Proving Temple's hypothesis for ¹A₁, ³A₁ and ³B₂ in He₂H³⁺ (isosceles triangle with apex angle 30°, R = 1.25 bohr)

Two electrons move in the continuum around fixed nuclei: He(1) and He(2) are each a distance R from H, at an angle of 30°, where R = 1.25. In atomic units Ĥ = h₁ + h₂ + 1/r₁₂, with h = −∇²/2 − 2/r_He(1) − 1/r_H − 2/r_He(2). Energies omit the nuclear repulsion, 4/0.647 + 2·2/1.25 ≈ 9.382. The point group is C2v, with He(1) at (0, 0.32, −0.24), H at (0, 0, 0.97) and He(2) at (0, −0.32, −0.24). In each of the sectors ¹A₁ (totally symmetric), ³A₁ and ³B₂ (transforming like y), the levels are E₀ ≤ E₁ ≤ …, with each multiplet counted once. How much repulsion must a bound on E₁ keep for Temple's inequality to bound E₀?

Bounds are rounded outwards (lower ones and ρ down, upper ones up). Gaps and widths come from the printed numbers, and the gaps are rounded up.

For a normalized ψ of K symmetrized correlated Gaussians, λ = ⟨Ĥ⟩ is an upper bound and r = (Ĥ − λ)ψ is the residual. If λ < ρ ≤ E₁, then (Ĥ − E₀)(Ĥ − ρ) ≥ 0, which gives Temple's E₀ ≥ λ − ‖r‖²/(ρ − λ). Even with half its kinetic energy, h is certified to stay above −8.8. So with T the electrons' kinetic energy and any s > 0, Ĥ + c ≥ (T + s)/2 for c = 17.6 + s/2. Dividing the product by Ĥ + c discounts the residual's short wavelengths, and gives the weighted bound E₀ ≥ λ − μ(ρ + c)/(ρ − λ) for a certified μ ≥ 2⟨r|(T + s)⁻¹|r⟩. Both norms are rounded up far enough to cover the rounding of λ.

The states of h below −0.6 are counted by the eigenvalues above 1 of its Birman–Schwinger kernel. Expanding that in 1950 Sturmians, with a bound on the rest, shows that eigenvalue number 31 is at most 0.932, so there are only 30: 13×a₁ + 7×b₂ + 7×b₁ + 3×a₂. Gaussian orbitals |i⟩ approximate those, and 3×b₂ + 4×a₁ + 2×b₁ + a₂ more, marked °, allow for correlation. Bounds on their residuals prove h ≥ Σ eᵢ|i⟩⟨i| − 0.6(1 − P), where P projects on all 40. These are the main ones used below, with their radius about the centre of charge, their mean inverse distance from each kind of centre (which shows where they sit) and their e:

orbital | √⟨r²⟩ | ⟨1/r_He(1)⟩ | ⟨1/r_H⟩ | e
1a₁ | 0.669 | 2.13 | 0.86 | −6.132
1b₂ | 1.10 | 1.40 | 0.73 | −3.108
2a₁ | 1.25 | 0.93 | 1.44 | −2.995
3a₁ | 1.9 | 0.79 | 0.52 | −2.128
4a₁ | 2.1 | 0.60 | 0.69 | −1.484
2b₂ | 2.3 | 0.60 | 0.59 | −1.468
5a₁ | 2.6 | 0.51 | 0.51 | −1.333
3b₂ | 2.7 | 0.54 | 0.41 | −1.332
6a₁ | 2.7 | 0.48 | 0.52 | −1.316
7a₁ | 3.7 | 0.40 | 0.31 | −1.067
4b₂ | 4.5 | 0.33 | 0.33 | −0.815
12a₁ | 5.1 | 0.28 | 0.30 | −0.748
13a₁ | 6.2 | 0.25 | 0.20 | −0.639
8b₂° | 3.2 | 0.83 | 0.49 | −0.337
15a₁° | 2.5 | 1.03 | 1.00 | −0.120
17a₁° | 2.4 | 1.50 | 0.62 | 0.146
10b₂° | 1.1 | 2.48 | 0.80 | 2.229

Without repulsion a configuration has its bare energy, the sum of its e. A state with an electron outside P is only known to lie above −6.132 − 0.6 = −6.732, a ceiling on every bound from these orbitals. Bazley's projection restores part of the repulsion: by Cauchy–Schwarz, 1/r₁₂ is at least the operator that is (Q r₁₂ Q)⁻¹ on a set Q of configurations and 0 elsewhere, so that replacement lowers every level. A bound is set either by an eigenvalue of the matrix inside Q or by something left outside. Q starts from the lowest two configurations. Each later step adds the lowest one outside if that holds the bound down, and otherwise the one that gains most at that step. The first few give a certificate: with their bare energies D on a diagonal and a rounded matrix M ≥ Q r₁₂ Q, completing squares in D + M⁻¹ − x leaves as many negative ones as there are eigenvalues below x. That is done with the exact M⁻¹ and shown rounded, without terms under 0.0005, and rounding M and x can leave it a little below the table's row for the same configurations. The conclusions use each table's last row, and not these short certificates. Each table also shows how far below λ the two bounds on E₀ fall with that ρ, rounded up.

¹A₁ has 17·18/2 (a₁⊗a₁) + 10·11/2 (b₂⊗b₂) + 9·10/2 (b₁⊗b₁) + 4·5/2 (a₂⊗a₂) = 263 configurations. With K = 256 (89 s), λ = −10.75625085, ‖r‖² = 0.109, s = 5, c = 20.1 and μ = 1.10×10⁻⁶.

added to Q | its bare energy | ρ set by | ρ | ρ − λ | Temple gap | weighted gap
nothing |  | 1a₁ 2a₁ | −9.127 | 1.62925085 | 0.0670 | 0.00000741
(1a₁)² | −6.132 − 6.132 = −12.264 | 1a₁ 2a₁ | −9.127 | 1.62925085 | 0.0670 | 0.00000741
1a₁ 2a₁ | −6.132 − 2.995 = −9.127 | Q's matrix | −8.347 | 2.40925085 | 0.0453 | 0.00000537
1a₁ 15a₁° | −6.132 − 0.120 = −6.252 | Q's matrix | −8.334 | 2.42225085 | 0.0450 | 0.00000535
1a₁ 6a₁ | −6.132 − 1.316 = −7.448 | Q's matrix | −8.317 | 2.43925085 | 0.0447 | 0.00000532
1a₁ 12a₁ | −6.132 − 0.748 = −6.880 | Q's matrix | −8.306 | 2.45025085 | 0.0445 | 0.00000530
1a₁ 5a₁ | −6.132 − 1.333 = −7.465 | Q's matrix | −8.294 | 2.46225085 | 0.0443 | 0.00000528
all 263 |  | Q's matrix | −8.239 | 2.51725085 | 0.0434 | 0.00000519

Dropping the repulsion already gives ρ > λ. For the first three, with x = −8.335:

rows of M | rows of M⁻¹, to four decimals | diagonal of D + M⁻¹ − x
0.822  −0.106  −0.031 | 1.2313  0.1056  0.0310 | −2.6977
−0.106  1.301  −0.220 | 0.1056  0.7924  0.0896 | 0.0004
−0.031  −0.220  1.982 | 0.0310  0.0896  0.5150 | 2.5980

The quadratic form is about −2.698(v₁ − 0.039v₂ − 0.011v₃)² + 2.598(v₃ + 0.035v₂)² + 0.0013v₂². Outside Q nothing is below 1a₁ 3a₁ at −8.260, so E₁ ≥ −8.335, against the table's −8.334.

³A₁ has 17·16/2 (a₁⊗a₁) + 10·9/2 (b₂⊗b₂) + 9·8/2 (b₁⊗b₁) + 4·3/2 (a₂⊗a₂) = 223 configurations. With K = 256 (81 s), λ = −8.3621782, ‖r‖² = 0.108, s = 5, c = 20.1 and μ = 5.50×10⁻⁶.

added to Q | its bare energy | ρ set by | ρ | ρ − λ | Temple gap | weighted gap
nothing |  | 1a₁ 3a₁ | −8.260 | 0.1021782 | 1.06 | 0.0006374
1a₁ 2a₁ | −6.132 − 2.995 = −9.127 | 1a₁ 3a₁ | −8.260 | 0.1021782 | 1.06 | 0.0006374
1a₁ 3a₁ | −6.132 − 2.128 = −8.260 | Q's matrix | −7.703 | 0.6591782 | 0.164 | 0.0001035
1a₁ 7a₁ | −6.132 − 1.067 = −7.199 | Q's matrix | −7.690 | 0.6721782 | 0.161 | 0.0001016
1a₁ 17a₁° | −6.132 + 0.146 = −5.986 | Q's matrix | −7.680 | 0.6821782 | 0.159 | 0.0001002
1a₁ 13a₁ | −6.132 − 0.639 = −6.771 | Q's matrix | −7.672 | 0.6901782 | 0.157 | 0.0000991
1b₂ 3b₂ | −3.108 − 1.332 = −4.440 | Q's matrix | −7.670 | 0.6921782 | 0.157 | 0.0000988
all 223 |  | Q's matrix | −7.652 | 0.7101782 | 0.153 | 0.0000965

Dropping the repulsion already gives ρ > λ. For the first three, with x = −7.691:

rows of M | rows of M⁻¹, to four decimals | diagonal of D + M⁻¹ − x
1.463  −0.087  −0.012 | 0.6857  0.0349  0.0071 | −0.7503
−0.087  1.806  −0.475 | 0.0349  0.5761  0.0787 | 0.0071
−0.012  −0.475  3.483 | 0.0071  0.0787  0.2979 | 0.7899

The quadratic form is about 0.790(v₃ + 0.009v₁ + 0.100v₂)² − 0.750(v₁ − 0.046v₂)² + 0.0008v₂². Outside Q nothing is below 1a₁ 4a₁ at −7.616, so E₁ ≥ −7.691, against the table's −7.690.

³B₂ has 17·10 (a₁⊗b₂) + 9·4 (b₁⊗a₂) = 206 configurations. With K = 256 (85 s), λ = −8.3612844, ‖r‖² = 0.123, s = 5, c = 20.1 and μ = 4.94×10⁻⁶.

added to Q | its bare energy | ρ set by | ρ | ρ − λ | Temple gap | weighted gap
nothing |  | 1a₁ 2b₂ | −7.600 | 0.7612844 | 0.162 | 0.0000812
1a₁ 1b₂ | −6.132 − 3.108 = −9.240 | 1a₁ 2b₂ | −7.600 | 0.7612844 | 0.162 | 0.0000812
1a₁ 2b₂ | −6.132 − 1.468 = −7.600 | 1a₁ 3b₂ | −7.464 | 0.8972844 | 0.138 | 0.0000696
1a₁ 3b₂ | −6.132 − 1.332 = −7.464 | Q's matrix | −7.157 | 1.2042844 | 0.103 | 0.0000531
1a₁ 4b₂ | −6.132 − 0.815 = −6.947 | Q's matrix | −7.148 | 1.2132844 | 0.102 | 0.0000528
1a₁ 8b₂° | −6.132 − 0.337 = −6.469 | Q's matrix | −7.139 | 1.2222844 | 0.101 | 0.0000524
1a₁ 10b₂° | −6.132 + 2.229 = −3.903 | Q's matrix | −7.135 | 1.2262844 | 0.101 | 0.0000523
all 206 |  | Q's matrix | −7.121 | 1.2402844 | 0.0992 | 0.0000517

Dropping the repulsion already gives ρ > λ. For the first three, with x = −7.158:

rows of M | rows of M⁻¹, to four decimals | diagonal of D + M⁻¹ − x
1.290  −0.204  −0.198 | 0.7946  0.0661  0.0583 | −1.2874
−0.204  2.288  0.185 | 0.0661  0.4452  −0.0278 | 0.0032
−0.198  0.185  2.489 | 0.0583  −0.0278  0.4085 | 0.1025

The quadratic form is about −1.287(v₁ − 0.051v₂ − 0.045v₃)² + 0.105(v₃ − 0.236v₂)² + 0.0007v₂². Outside Q nothing is below 1a₁ 4b₂ at −6.947, so E₁ ≥ −7.158, against the table's −7.157.

Below, E₀ is enclosed by λ and the smallest gap. Separate Ritz calculations bound E₁ from above. The width of E₀'s enclosure is given relative to the ionization energy (the ion's ground energy, from a separate trial function, less this level's upper bound: −6.129 + 10.756 = 4.627 for ¹A₁, −6.129 + 8.362 = 2.233 for ³A₁, −6.129 + 8.361 = 2.232 for ³B₂).

sector | leading configurations of E₀ → E₁ (uncertified) | E₀ | width | E₁ | E₁ − E₀
¹A₁ | (1a₁)² (98%) → 1a₁ 2a₁ (95%) | [−10.75625604, −10.75625085] | 0.00011% | [−8.239, −8.198] | [2.517, 2.559]
³A₁ | 1a₁ 2a₁ (98%) → 1a₁ 3a₁ (96%) | [−8.3622747, −8.3621782] | 0.0043% | [−7.652, −7.639] | [0.710, 0.724]
³B₂ | 1a₁ 1b₂ (98%) → 1a₁ 2b₂ (88%) | [−8.3613361, −8.3612844] | 0.0023% | [−7.121, −7.104] | [1.240, 1.258]

The second Ritz value of ψ's Gaussians, −8.192 in ¹A₁ and −7.084 in ³B₂, is above E₁ and would be a false ρ. The lowest triplet is ³A₁, as the same methods give ³B₂ ≥ −8.3613361, ³B₁ ≥ −7.885 and ³A₂ ≥ −7.001.